A two-dimensional donor with Rashba coupling, in an in-plane Zeeman field

In effective atomic units, H = ½p² + 2(σ_xp_y − σ_yp_x) − σ_x − 1/r, with Pauli matrices σ. Enclose E, the lowest level with even parity under x → −x combined with σ_x, in the 2D continuum.

Bounds are rounded outwards (lower ones down, upper ones up). Gaps and percentages come from the printed numbers.

Without the attraction, H₀ has the lowest band ½p² − √((2p_y − 1)² + (2p_x)²). At its minimum the spin lies along the field, and the energy is E₀ = −2²/2 − 1 = −3. Below, a label (m, spin) stands for its normalized projection on the mirror sector, so that m = 0 with ↑ has the spinor (|↑⟩ + |↓⟩)/√2.

Absorbing the coupling into a matrix gauge field costs at most (4 + 4)/2, so the diamagnetic inequality gives E ≥ −2 − 4 − 1 = −7. Giving 0.245p² to the attraction puts its lowest level in this sector, n = 1/2, at −2/0.49. Then the band of H₀ − 0.245p² starts at −2²/1.02 − 1 = −251/51. Together, E ≥ −9.004. From above, the trial function e^(−λr) with n, m, spin = 1/2, 0, ↑ has ⟨H⟩ = 0.5λ² − 2λ − 1, and λ = 2 gives E ≤ −3.

To prove E ≥ ε, show that H − ε has no negative eigenvalue. For a share t of the kinetic energy, write H − ε = [t(p² + λ²)/2 − 1/r] + W. The bracket is diagonal in the Sturmians, which are Coulomb functions with the common exponent λ and ⟨1/r⟩ = 1. Its entries are tλn − 1, with n = radial nodes + |m| + ½, so only the first few are negative. If W ≥ 0, then W ≥ WP(PWP)⁻¹PW for any projector P (Aronszajn), and with P on a few Sturmians that leaves a finite matrix. For one function φ, with w = ⟨s, Wφ⟩ on each Sturmian s, the determinant changes sign, so that one negative eigenvalue is lifted, if ⟨φ, Wφ⟩ + Σw²/(tλn − 1) < 0. Sturmians left out of a table have w = 0.

Take t = 0.38, λ = 3.5 and ε = −6.58. Then the band of H₀ − 0.19p² starts at −2²/1.24 − 1 = −131/31. That is at least ε + tλ²/2 = −4.2525, so W ≥ 0. For the single Sturmian φ with n, m, spin = 1/2, 0, ↑,
  Wφ = [1.085/r + 0.455 + 2(σ_xp_y − σ_yp_x) − σ_x]φ.
The table has each operator's element between s and φ at λ = 1. By scaling, w is their sum with the weights 0.455/3.5 = 0.13, 2 and −1/3.5 ≈ −0.285714, plus 1.085 for s = φ.
s (n, m, spin) | overlap | σ_xp_y − σ_yp_x | σ_x | w | tλn − 1 | w²/(tλn − 1)
1/2, 0, ↑ | 1/2 | 0 | 1/2 | 1.0071 | −0.335 | −3.0276
3/2, 0, ↑ | −1/2 | 0 | −1/2 | 0.077857 | 0.995 | 0.00609
3/2, 1, ↓ | 0 | √2/2 | 0 | 1.4142 | 0.995 | 2.0100
The last column and ⟨φ, Wφ⟩ = 1.0071 add up to −0.0044 < 0. That lifts the bracket's only negative entry, so E ≥ −6.58.

A mixture φ = Σ c·s does better, at t = 0.38, λ = 3 and ε = −6.02. Then the band of H₀ − 0.19p² starts at −2²/1.24 − 1 = −131/31. That covers ε + tλ²/2 = −4.31. With ⟨X⟩ for ⟨s, Xφ⟩ at λ = 3,
  w = ⟨s, Wφ⟩ = 1.86·n·c + 1.52⟨1⟩ + 2⟨σ_xp_y − σ_yp_x⟩ − ⟨σ_x⟩.
s (n, m, spin) | c | ⟨1⟩ | ⟨σ_xp_y − σ_yp_x⟩ | ⟨σ_x⟩ | w | tλn − 1 | w²/(tλn − 1)
1/2, 0, ↑ | 10 | 1.6667 | −2.1213 | 1.6667 | 5.9241 | −0.43 | −81.616
3/2, 0, ↑ | 0 | −1.66667 | 0 | −1.66667 | −0.86667 | 0.71 | 1.0579
3/2, 1, ↑ | 0 | 0 | 0 | −1.5000 | 1.5000 | 0.71 | 3.1690
3/2, 1, ↓ | −3 | −1.5000 | 7.0711 | 0 | 3.4922 | 0.71 | 17.177
5/2, 0, ↑ | 0 | 0 | 2.1213 | 0 | 4.2426 | 1.85 | 9.7295
5/2, 1, ↑ | 0 | 0 | 0 | 0.86603 | −0.86603 | 1.85 | 0.405
5/2, 1, ↓ | 0 | 0.86603 | 0 | 0 | 1.3164 | 1.85 | 0.93671
Here Σ cw = 48.76 and the last column sums to −49.14. Their total is negative, so E ≥ −6.02.

Now P takes all Sturmians with n ≤ N. The upper bound is Rayleigh–Ritz's in the same shells, with its own λ, and both are checked in interval arithmetic.
N | functions | λ | t | lower | upper | gap/binding | seconds, given λ
1/2 | 1 | 3.5 | 0.38 | −6.58 | −3.0 | 1.3 | 0.009
3/2 | 4 | 3.5 | 0.32 | −5.96 | −5.53 | 0.15 | 0.009
5/2 | 9 | 3 | 0.367 | −5.818 | −5.746 | 0.026 | 0.01
9/2 | 25 | 3 | 0.36 | −5.79066 | −5.78904 | 5.8e-4 | 0.01
13/2 | 49 | 3 | 0.36 | −5.790020 | −5.789986 | 1.2e-5 | 0.01
19/2 | 100 | 3 | 0.36 | −5.790006790 | −5.790006692 | 3.5e-8 | 0.02
The binding energy obeys 2.790006692 ≤ E₀ − E ≤ 2.790006790, and relative gaps use its lower end. The earlier lower bounds fall short of the best upper one by 43% (diamagnetic inequality), 115% (shared kinetic energy), 28% (one-function projection) and 8.2% (mixture).

Perturbation theory from −2 adds −1 at first order, and −4 (|m| = 1) at second order. Its total, −7.00, is below the best lower bound by 43% of the binding energy.

Keeping only the lowest angular momenta, at N = 13/2 and the same λ, with t searched afresh:
max abs(m) | its weight in ψ at N = 19/2 (uncertified) | lower | upper
0 | 0.6861 | −6.56 | −2.9
1 | 0.3083 | −5.805 | −5.764
2 | 0.0055 | −5.79021 | −5.78962
3 | 7.3e-5 | −5.790022 | −5.789981
4 | 8.8e-7 | −5.790020 | −5.789986

The best Ritz function's moments (uncertified), with the first trial's in brackets, are ⟨1/r⟩ ≈ 4.80 (4.00), ⟨r⟩ ≈ 0.394 (0.500), ⟨σ_xp_y − σ_yp_x⟩ ≈ −2.58 (0) and ⟨σ_x⟩ ≈ 0.814 (1.00).

Other levels, bounded the same way:
sector | level | lower | upper | level − E ≥ | ≤
odd mirror parity | 1 | −4.5410 | −4.5409 | 1.2490 | 1.2492

Varying the Zeeman field:
Zeeman field | E₀ | binding at least | at most
0 | −2 | 3.0390 | 3.0391
0.5 | −2.5 | 2.8964 | 2.8965
1 | −3 | 2.7900 | 2.7901
2 | −4 | 2.6410 | 2.6411
4 | −6 | 2.4692 | 2.4693